Casimir bounds for spins 1/2 on a triangulated polyhedron with 14 vertices

All 14 sites have spin s = 1/2. H = Σ J Sᵢ·Sⱼ over 36 bonds:
J = 4 on 1–2, 1–5, 2–3, 2–4, 2–6, 3–7, 4–5, 4–7, 4–8, 5–6, 5–10, 6–7, 6–14, 7–13, 8–9, 8–10, 8–13, 9–11, 10–11, 10–14, 11–12, 11–13, 12–14, 13–14
J = 1 on 1–4, 1–6, 3–4, 3–6, 5–8, 5–14, 7–8, 7–14, 9–10, 9–13, 10–12, 12–13
Bound E₀, the lowest of its 16,384 energies, by splitting H into solvable pieces.

Bounds are rounded outwards (lower ones down, upper ones up). Gaps, the slack and its shares come from the printed numbers.

If H is a sum of pieces, E₀ is at least the sum of their lowest eigenvalues. S(A) sums the spins on the sites A, so S(A)² = Σ s(s+1) + 2Σ Sᵢ·Sⱼ. Two such spins of sizes a and b, coupled to c (written a ⊗ b → c), have S(A)·S(B) = [c(c+1) − a(a+1) − b(b+1)]/2. Images are under the 8 symmetries generated by (1 3)(5 7)(10 13), (4 6)(8 14)(9 12) and (1 9)(2 11)(3 12)(4 10)(5 8)(6 13)(7 14).

Minimizing each bond, E₀ ≥ −24×4×(1/2)×(1/2 + 1) − 12×(1/2)×(1/2 + 1) = −81. That would need S₄·S(1,2,3,5,7,8) = −6×0.75 = −4.5, below its minimum −2.

A star is a site with some of its neighbours. A linear program shares the couplings among stars:
  0.5 S₄·S(1,2,3,5,7,8) ≥ −0.5×(1/2)×(3 + 1) = −1 [4 images]
  0.5 S₅·S(1,4,6,8,10) ≥ −0.5×(1/2)×(5/2 + 1) = −0.875 [8 images]
  0.5 S₁·S(2,4,5,6) ≥ −0.5×(1/2)×(2 + 1) = −0.75; likewise S₃·S(2,4,6,7), S₉·S(8,10,11,13) and S₁₂·S(10,11,13,14)
  3.5 S₂·S(1,3,4,6) ≥ −3.5×(1/2)×(2 + 1) = −5.25; likewise S₁₁·S(9,10,12,13)
  2.5 S₅·S(1,4,6,10) ≥ −2.5×(1/2)×(2 + 1) = −3.75; likewise S₇·S(3,4,6,13), S₈·S(4,9,10,13) and S₁₄·S(6,10,12,13)
Pairs in several pieces get their full J: 3.5 + 0.5 = 4 on 1–2, 2–4; 2×0.5 = 1 on 1–4, 5–8; 2.5 + 3×0.5 = 4 on 1–5, 4–5, 4–8 (and pairs equivalent by symmetry). So E₀ ≥ −4×1 − 8×0.875 − 4×0.75 − 2×5.25 − 4×3.75 = −39.5. No weights do better: ⟨Sᵢ·Sⱼ⟩ = −0.5 on 1–2; −0.3125 on 1–4; −0.375 on 1–5; −0.25 on 2–4, 4–5, 5–8; −0.625 on 4–8 (and images) obeys all such inequalities at this energy. But it makes S(4,5,8)² = 2.25 + 2×(−2×0.25 − 0.625) = 0, below its minimum 0.75.

Adding triangles:
  3 S₂·S(1,3,4,6) ≥ −3×(1/2)×(2 + 1) = −4.5; likewise S₁₁·S(9,10,12,13)
  3 S₅·S(1,4,6,10) ≥ −3×(1/2)×(2 + 1) = −4.5; likewise S₇·S(3,4,6,13), S₈·S(4,9,10,13) and S₁₄·S(6,10,12,13)
  0.25 S(1,2,4)² ≥ 0.25×(1/2)×(3/2) = 0.1875 [8 images]
  0.25 S(1,4,5)² ≥ 0.25×(1/2)×(3/2) = 0.1875 [8 images]
  0.25 S(4,5,8)² ≥ 0.25×(1/2)×(3/2) = 0.1875 [8 images]
Pairs in several pieces get their full J: 3 + 2×0.5 = 4 on 1–2, 1–5, 2–4, 4–5, 4–8; 2×0.5 = 1 on 1–4, 5–8 (and pairs equivalent by symmetry). Subtract the squares' s(s+1) terms, 18×0.75 = 13.5. So E₀ ≥ −2×4.5 − 4×4.5 + 8×0.1875 + 8×0.1875 + 8×0.1875 − 13.5 = −36. Bicliques such as S(4,6)·S(1,2,3,5,7) gain nothing.

S(A)², S(B)² and S(A)·S(B) commute, so mixed pieces are solvable too, bonded or not:
  (1/2) S₅·S(1,4,6,8,10) + (1/20) S(1,4,6,8,10)² is least at 1/2 ⊗ 5/2 → 2: (1/2)×(−7/4) + (1/20)×(35/4) = −7/16 [8 images]
  4 S₂·S(1,3,4,6) + (23/60) S(1,3,4,6)² is least at 1/2 ⊗ 2 → 3/2: 4×(−3/2) + (23/60)×6 = −37/10 [2 images]
  (41/15) S₅·S(1,4,6,10) ≥ −(41/15)×(1/2)×(2 + 1) = −41/10; likewise S₇·S(3,4,6,13), S₈·S(4,9,10,13) and S₁₄·S(6,10,12,13)
  −(1/10) S₁·S(4,8,10) + (1/60) S(4,8,10)² is least at 1/2 ⊗ 3/2 → 2: −(1/10)×(3/4) + (1/60)×(15/4) = −1/80 [8 images]
  (1/15) S(1,4,5)² ≥ (1/15)×(1/2)×(3/2) = 1/20 [8 images]
  −(23/30) S₁·S₃ ≥ −(23/30)×(1/2)×(1/2) = −23/120; likewise S₉·S₁₂
  −(7/6) S₄·S₆ ≥ −(7/6)×(1/2)×(1/2) = −7/24; likewise S₁₀·S₁₃
  −(7/15) S₄·S₁₀ ≥ −(7/15)×(1/2)×(1/2) = −7/60; likewise S₄·S₁₃, S₆·S₁₀ and S₆·S₁₃
  −(1/5) S₄·S₁₄ ≥ −(1/5)×(1/2)×(1/2) = −1/20; likewise S₅·S₁₃, S₆·S₈ and S₇·S₁₀
Pairs in several pieces get their full J: 23/30 − 23/30 = 0 on 1–3; 23/30 + 2/15 + 2×1/10 − 1/10 = 1 on 1–4; 41/15 + 2×1/2 + 2×2/15 = 4 on 1–5; 1/10 − 1/10 = 0 on 1–8; 2×1/10 − 2×1/10 = 0 on 1–10; 41/15 + 2×1/2 + 2/15 + 1/10 + 1/30 = 4 on 4–5; 23/30 + 4×1/10 − 7/6 = 0 on 4–6; 41/15 + 2×1/2 + 2×1/10 + 2×1/30 = 4 on 4–8; 4×1/10 + 2×1/30 − 7/15 = 0 on 4–10; 2×1/10 − 1/5 = 0 on 4–14; 2×1/2 = 1 on 5–8 (and pairs equivalent by symmetry). Subtract the squares' s(s+1) terms, (106/15)×(3/4) = 53/10. So E₀ ≥ −8×7/16 − 2×37/10 − 4×41/10 − 8×1/80 + 8×1/20 − 2×23/120 − 2×7/24 − 4×7/60 − 4×1/20 − 53/10 = −509/15.

Any state's mean energy bounds E₀ from above. A collinear state with 2, 5, 7, 8, 11, 14 down frustrates 1–4, 1–6, 3–4, 3–6, 5–8, 5–14, 7–8, 7–14, 9–10, 9–13, 10–12, 12–13 and gives −24×1 + 12×0.25 = −21. In a coupled state Sᵢ acts as gᵢS(A) (projection theorem), with g = 1 at first. Joining A to B adds the energy K times the product S(A)·S(B), where K = Σ J gᵢgⱼ over the bonds between them:
  Align S(3,4,6) to 3/2: g = 1/3, inner bonds 2×1×0.25 = 0.5.
  Align S(9,13) to 1: g = 1/2, inner bonds 1×0.25 = 0.25.
  Align S(11,14) to 1: g = 1/2.
  S(3,4,6) with S₇, 3/2 ⊗ 1/2 → 1: product (2 − 3.75 − 0.75)/2 = −1.25, K = 3×4×(1/3) = 4, energy −5; g scales by (3.75 − 1.25)/2 = 5/4 and −1/4.
  S₁ with S(3,4,6,7), 1/2 ⊗ 1 → 3/2: product (3.75 − 0.75 − 2)/2 = 0.5, K = 2×1×(5/12) = 5/6, energy 5/12; g scales by (0.75 + 0.5)/3.75 = 1/3 and 2/3.
  S(1,3,4,6,7) with S₂, 3/2 ⊗ 1/2 → 1: product (2 − 3.75 − 0.75)/2 = −1.25, K = 4×(1/3) + 3×4×(5/18) = 14/3, energy −35/6; g scales by (3.75 − 1.25)/2 = 5/4 and −1/4.
  S(1,2,3,4,6,7) with S₁₀, 1 ⊗ 1/2 → 3/2: product (3.75 − 2 − 0.75)/2 = 0.5, K = 0, energy 0; g scales by (2 + 0.5)/3.75 = 2/3 and 1/3.
  S(1,2,3,4,6,7,10) with S₅, 3/2 ⊗ 1/2 → 1: product (2 − 3.75 − 0.75)/2 = −1.25, K = 4×(5/18) + 2×4×(25/108) + 4×(1/3) = 116/27, energy −145/27; g scales by (3.75 − 1.25)/2 = 5/4 and −1/4.
  S(1…7,10) with S(9,13), 1 ⊗ 1 → 2: product (6 − 2 − 2)/2 = 1, K = 4×(−25/144)×(1/2) + 1×(5/12)×(1/2) = −5/36, energy −5/36; g scales by 1/2 and 1/2.
  S(1…7,9,10,13) with S₈, 2 ⊗ 1/2 → 3/2: product (3.75 − 6 − 0.75)/2 = −1.5, K = 4×(125/864) + 1×(−1/8) + 1×(−25/288) + 2×4×(1/4) + 4×(5/24) = 2765/864, energy −2765/576; g scales by (6 − 1.5)/3.75 = 6/5 and −1/5.
  S(1…10,13) with S₁₂, 3/2 ⊗ 1/2 → 2: product (6 − 3.75 − 0.75)/2 = 0.75, K = 1×(1/4) + 1×(3/10) = 0.55, energy 0.4125; g scales by (3.75 + 0.75)/6 = 3/4 and 1/4.
  S(1…10,12,13) with S(11,14), 2 ⊗ 1 → 1: product (2 − 6 − 2)/2 = −3, K = 1×(−9/80)×(1/2) + 4×(25/192)×(1/2) + 1×(−5/64)×(1/2) + 3×4×(9/40)×(1/2) + 2×4×(3/16)×(1/2) + 2×4×(1/4)×(1/2) = 6269/1920, energy −6269/640.
So E₀ ≤ 0.5 + 0.25 − 5 + 5/12 − 35/6 − 145/27 − 5/36 − 2765/576 + 0.4125 − 6269/640 < −29.359, with S = 1.

method | certified E₀ | relative gap to −31.656
36 bonds | ≥ −81.000 | 156%
+ 522 stars | ≥ −39.500 | 25%
+ 24 triangles | ≥ −36.000 | 14%
+ 101 bicliques | ≥ −36.000 | 14%
42 pieces as above | ≥ −33.934 | 7.2%
best mixed pieces found on pairs, ≤ 6 connected sites, stars or bicliques (0.3 s) | ≥ −33.454 | 5.7%
SDP, ⟨O†O⟩ ≥ 0 for O linear in the spins (22 moments, <0.1 s) | ≥ −63.001 | 99.0%
SDP, O quadratic (496 moments, 0.4 s) | ≥ −32.033 | 1.2%
collinear | ≤ −21.000 | 34%
coupled | ≤ −29.359 | 7.3%
diagonalization (blocks ≤ 1001, 1 s) | −31.657 to −31.656 | 0

Uncertified ⟨Sᵢ·Sⱼ⟩, averaged over images, in the ground state (coupled state in brackets): −0.388 (−0.369) on 1–2, 0.223 (0.223) on 1–4, −0.422 (−0.378) on 1–5, −0.330 (−0.328) on 2–4, −0.347 (−0.340) on 4–5, −0.298 (−0.229) on 4–8, 0.169 (0.151) on 5–8. The last split's slack, −31.656 + 33.934 = 2.278, divides among its pieces by how far their means in that state (from unrounded correlations) exceed their minima:
piece | mean | minimum | share with images
(41/15) S₅·S(1,4,6,10) | −3.866 | −4.1 | 41%
−0.2 S₄·S₁₄ | 0.034 | −0.05 | 15%
0.5 S₅·S(1,4,6,8,10) + 0.05 S(1,4,6,8,10)² | −0.405 | −0.4375 | 11%
4 S₂·S(1,3,4,6) + (23/60) S(1,3,4,6)² | −3.57 | −3.7 | 11%
(1/15) S(1,4,5)² | 0.077 | 0.05 | 9%
−(7/15) S₄·S₁₀ | −0.094 | −7/60 | 4%
−0.1 S₁·S(4,8,10) + (1/60) S(4,8,10)² | −0.003 | −0.0125 | 3%
−(23/30) S₁·S₃ | −0.159 | −23/120 | 3%
−(7/6) S₄·S₆ | −0.272 | −7/24 | 2%
Rounding makes the shares total 99%.

Diagonalization finds S = 1 for the ground state. It puts other total spins, led by 0, above −30.061, so at least 1.595 higher.